Ground state of 17 particles with the Coulomb repulsion 1/r on a ring torus

17 identical classical particles lie on the torus (ρ − 2)² + z² = 1 (ρ is the distance from the z axis). Each of the 136 pairs adds v = 1/r, with r the straight-line distance. Enclose the lowest energy E₀ over all configurations.

Bounds are rounded outwards (lower ones down, upper ones up). Gaps come from the printed bounds.

The tangent in r² at r = 4.37 gives v ≥ 0.34324 − 0.0059914r² (rounded outwards). All points lie in a ball of squared radius 9, so Σ_pairs r² ≤ 2601, and E₀ ≥ 31.0. A regular 17-gon at ρ = 3 has the distances 1.102, 2.167, 3.159, 4.042, 4.788, 5.371, 5.771, 5.974. Unrounded, they give v = 0.9070, 0.4614, 0.3166, 0.2474, 0.2089, 0.1862, 0.1733, 0.1674, so E₀ ≤ 45.36.

The best of 600 numerical descents (point group Cs), with its particles grouped by place on the meridian, and with distances and energies from the unrounded positions:
particles | ρ | z | azimuths φ (°) | nearest r | Σv within
8 | 2.58 to 2.82 | 0.57 to 0.81 | 0 40 81 124 167 209 249 304 | 1.6 to 1.71 | 8.389
2 | 2.962 | −0.275 | 272 337 | 1.597 | 0.314
7 | 2.55 to 2.75 | −0.83 to −0.66 | 15 61 103 145 188 233 304 | 1.62 to 1.7 | 6.250
Pairs between rows add 4.952 (1 with 2), 17.896 (1 with 3), 4.297 (2 with 3). The total, verified and rounded up, gives E₀ ≤ 42.098.

Let K(x, x′) = Σ_m K_m(s, s′) cos m(φ − φ′), s being the place on the meridian. If each K_m is a positive semidefinite form in a few functions of s, then Σ_ij K, with i = j included, is a sum of squares. Subtracting it and sharing the one-body terms among the pairs gives E₀ ≥ 136 min [v − 2K(x, x′) + W(x) + W(x′)] with W = −K(x, x)/16. With functions adapted to the trial configuration above, a semidefinite program picks K at sampled positions, and the minimum is then bounded rigorously on small cells that cover all positions. Its dual, the relaxed optimum, is a pair distribution that no configuration need have. The table gives its (uncertified) particle count and mean z in zones cut midway between the rows above, omitting zones with under 0.01 and merging neighbours whose means nearly coincide. Gaps are relative to 17a|v′(a)| = 10.3, with a = 1.65 the median nearest distance.
functions for m = 0, 1, … | relaxed optimum | lower bound | gap | seconds
4 2 1 | 0.13 at 0.48, 16.81 at ≈0, 0.06 at −0.72 | 35.68 | 62% | 6.2
4 3 2 2 1 | 5.05 at 0.53, 8.43 at −0.05, 3.52 at −0.65 | 40.42 | 16% | 6.7
6 5 4 3 2 2 1 1 | 8.49 at 0.68, 0.01 at −0.2, 8.5 at −0.68 | 41.963 | 1.3% | 5.8
8 7 7 5 5 4 3 2 2 1 1 | 8.5 at 0.69, 8.5 at −0.69 | 42.041 | 0.55% | 8.3
12 11 9 9 7 7 6 5 4 3 3 2 2 1 | 8.5 at 0.69, 8.5 at −0.69 | 42.043 | 0.53% | 12

A harmonic costs nothing on a thin ring where its own sum vanishes. On the trial's largest row, the unrounded angles give Σ_ij cos m(φ − φ′) = 0.28, 0.31, 0.01, 0.15, 0.91, 3.06, 3.95, 30.09, 23.93, 0.11, 3.94, 4.39, 3.78 for m = 1 to 13. Of the best kernel's gap of 0.055 (with shares from unrounded values), 19% is the trial's Σ_ij K, led by m = 3 (5%) and m = 2 (5%). Passing from sampled positions to whole cells loses 11%, and the rest is pairs above the minimum.

In all, 42.043 ≤ E₀ ≤ 42.098, a gap of 0.53% against the tangent's 108%.